The occupation of 3b₁ in stannylene from energy bounds alone

Stannylene, SnH₂, lies in the yz plane, with z pointing from Sn along the bisector of its two equal bonds. It has Sn–H = 1.79 Å and ∠HSnH = 90°. Ĥ is the Coulomb Hamiltonian of 6 electrons (18 more are frozen) in 10 orbitals: 5a₁² 3b₂² 6a₁² of Hartree–Fock (RHF) in def2-TZVP (whose core potential replaces a further 28 electrons, not counted in the labels), and the span of their 7 most occupied MP2 natural virtuals. Its rounded integrals define a finite-basis problem, not the continuum one. Energies are in mEh, with totals counted from E(RHF) = −214.475 Eh. The Fock levels are 5a₁ −611, 3b₂ −406, 6a₁ −321, 3b₁ 90, 4b₂ 249, 7a₁ 379, 8a₁ 442, 4b₁ 527, 9a₁ 537 and 5b₂ 603. Percentages are uncertified weights of vectors in excitations i → a of the RHF determinant (only the largest are listed).

ψ is the lowest of 1338 ¹A₁ states (in C₂v), and A is the occupation of 3b₁, the number of electrons in that orbital. Operators are projected on these states. Enclose ⟨A⟩ in ψ from the concavity of the lowest energy of Ĥ + λA, using a sharp floor under the second level and these trial states, found anew at each λ in fixed orbitals: configuration interaction truncated by excitation rank. Bounds are rounded outwards. Widths are taken from the printed bounds; other table entries, intermediate steps and diagnostics use unrounded values.

As exceptions, the worked example's bounds on ⟨A⟩, its δ, each λ* and ratios quoted in the text come from the printed numbers. The Ritz bound U is rounded up, and Temple's L down.

The RHF value is 0. A's spectrum lies between A₋ = 0 and A₊ = 2. With ψ as a trial state, the lowest ¹A₁ level of Ĥ + λA obeys E₀(λ) ≤ E₀(0) + λ⟨A⟩. So ⟨A⟩ is enclosed by a Ritz bound U ≥ E₀(0) and Temple's L = E − σ²/(β − E) ≤ E₀(±λ), where E and σ are a trial state's mean energy and spread. β is the second level (at λ = 0, 86% 6a₁² → 3b₁²) rounded down, and is proved by an untimed Cholesky factorization after lifting the lowest state. λ is in mEh.

CISDT (334 functions) has U = −64.5. At λ = 2000, L = −52.82 − 53.944²/(344 + 52.82) ≈ −60.2, so ⟨A⟩ ≥ (−60.2 + 64.5)/2000 ≈ 0.00. At λ = −50, L = −67.03 − 72.433²/(170 + 67.03) ≈ −89.2, so ⟨A⟩ ≤ (−64.5 + 89.2)/50 ≈ 0.50.
λ | E | σ | β | L | ⟨A⟩
−200 | −126.0 | 164 | −62 | −546.5 | ≤ 2.41
−100 | −71.2 | 81.3 | 74 | −116.7 | ≤ 0.53
−50 | −67.0 | 72.4 | 170 | −89.2 | ≤ 0.50
−20 | −65.4 | 69.5 | 228 | −81.9 | ≤ 0.87
0 | −64.5 | 68.0 | 267 | −78.5 | –
500 | −56.8 | 57.5 | 341 | −65.2 | ≥ −0.01
1000 | −54.6 | 55.4 | 343 | −62.4 | ≥ 0.00
2000 | −52.8 | 53.9 | 344 | −60.2 | ≥ 0.00

Summed over excited states, the uncertified curvature −E₀″(0) is χ = 2×0.193²/335 (86% 6a₁² → 3b₁²) + 2×0.113²/526 (47% 3b₂² → 3b₁²) + 2×0.100²/637 (26% 6a₁ → 9a₁) + 2×0.111²/656 (34% 6a₁ → 9a₁) + … ≈ 0.000378. If the uncertainty δ = U − L(0) = 14.0 and χ stayed constant, ±λ would give a width of 2δ/λ + χλ, which is least, 0.21, at λ* = √(28.0/0.000378) ≈ 270. At the two best λ, though, E − L is 7.3 and 22. Of the actual 0.50, rounding aside, about 79% comes from the errors of L, 11% from curvature and the rest from the error of U. Upper bounds E cannot replace L: doing so at λ = ±20 would claim [0.0375, 0.0434], and miss the true 0.0478.

For each trial space, trying round λ in a range set by λ*, the excitation gap and A's spread, and with the width in units of 0.0478, the distance from RHF's 0 to the uncertified true 0.0478:
trial | dimension | ms each | δ | λ* | best λ tried | lower | upper | width
RHF | 1 | <0.1 | 270 | 1200 | 2000, −50 | A₋ | A₊ | 42
CISD | 86 | 1 | 18 | 310 | 2000, −50 | 0.00 | 0.61 | 13
CISDT | 334 | 10 | 14 | 270 | 2000, −50 | 0.00 | 0.50 | 10
CISDTQ | 820 | 75 | 0.32 | 41 | ±50 | 0.035 | 0.072 | 0.77
CISDTQ5 | 1196 | 230 | 0.19 | 32 | 50, −20 | 0.037 | 0.064 | 0.56

From CISDT to CISDTQ5, δ shrinks 74-fold and the width 19-fold. The largest changes of occupation from RHF are 5a₁ −0.030, 3b₂ −0.042, 6a₁ −0.071, 3b₁ +0.048 and 4b₂ +0.038 (uncertified).